Temple and Schur bounds for Ni₅ as a cubane with a dangling site

All 5 sites are Ni²⁺ (s = 1). H = Σ J Sᵢ·Sⱼ over 7 bonds (model values, cm⁻¹):
J = 10 on 4–5
J = 5 on 3–4
J = 4 on 1–2, 1–3, 1–4, 2–3, 2–4
Bound E(S), the lowest energy of total spin S, and find the ground state's spin.

Bounds are rounded outwards (lower ones down, upper ones up), and the squared elements w and the terms of Schur's sum are rounded up. Errors and differences come from the printed numbers.

With S(…) summing spins, H is H₀ = 4 S₁·S₃ + 4 S(1,3)·S₂ + 4 S(1,2,3,5)·S₄ plus V = S₃·S₄ + 6 S₄·S₅. If S(1,3), S(1,2,3) and S(1,2,3,5) have spins a, b and c, H₀ has Kambe's levels ε = 2 b(b+1) − 2 c(c+1) + 2 S(S+1) − 16. Piece by piece,
  S₄·S(3,5) ≥ −1×(2 + 1) = −3
  5 S₄·S₅ ≥ −5×1×(1 + 1) = −10
Pairs in several pieces get their full J: 5 + 1 = 6 on 4–5. So V ≥ −3 − 10 = −13.

By Weyl, a sector's nth level is at least its nth ε − 13; ρ is this bound for n = 2. Its first Kambe state has ⟨H⟩ = η ≥ E, where each bond of V adds J × projection factors × the dot product of the groups it joins. V's squared elements w to other states follow from 6j symbols, and only nonzero ones are listed. Temple gives E ≥ η − Σw/(ρ − η) if η < ρ. The Schur complement gives E ≥ L if L < ρ and Σ w/(ε − 13 − L) ≤ η − L.

S = 0, 6 multiplets: (a, b, c) = (1, 0, 1) at ε = −20, (0, 1, 1) at −16, (1, 1, 1) at −16, (2, 1, 1) at −16, …
  η = −20 + 0 + 6×(−2) = −32, and ρ = −29.
  To (0, 1, 1) at −16: w < 0.44445
  To (1, 1, 1) at −16: w < 0.33334
  To (2, 1, 1) at −16: w < 0.55556
  Temple: E ≥ −32 − 1.33335/3 ≥ −32.445.
  Schur: L = −32.393 works, as 0.44445/3.393 + 0.33334/3.393 + 0.55556/3.393 ≤ 0.131 + 0.09825 + 0.16374 = 0.39299 ≤ 0.393.

S = 1, 15 multiplets: (a, b, c) = (0, 1, 2) at ε = −20, (1, 1, 2) at −20, (2, 1, 2) at −20, (1, 0, 1) at −16, …
  η = −20 + 0 + 6×(1/2)×(−3) = −29. The lowest ε is degenerate, so Weyl's E ≥ −33 stands.

S = 2, 15 multiplets: (a, b, c) = (1, 2, 3) at ε = −16, (2, 2, 3) at −16, (0, 1, 2) at −12, (1, 1, 2) at −12, …
  η = −16 + 1×(1/6)×(−4) + 6×(1/3)×(−4) = −74/3, between −24.6667 and −24.6666. The lowest ε is degenerate, so Weyl's E ≥ −29 stands.

Diagonalization certifies −32.13855 ≤ E(0) ≤ −32.13854. Errors from that upper end, relative to η − E ≈ −32 + 32.13854 = 0.13854, with Schur and Ritz keeping the lowest Kambe states exactly:
  Weyl: ≥ −33 (622%)
  Temple: ≥ −32.445 (221%)
  1 state: ≥ −32.393 (184%), ≤ −32 (100%)
  4 states: ≥ −32.13887 (0.24%), ≤ −32.13833 (0.15%)
Second-order perturbation theory, −32 − 0.44445/4 − 0.33334/4 − 0.55556/4 ≈ −32.333, is too low by 140% of η − E.

For other spins Weyl gives E(3) ≥ −21 from (2, 3, 4), E(4) ≥ −5 from (2, 3, 4), E(5) ≥ 15 from (2, 3, 4). That leaves S = 0 and 1 open. With every sector diagonalized, E(0) ≤ −32.13854 and any other spin has E ≥ −31.2288, so 0 is lowest, by at least 0.90974 cm⁻¹.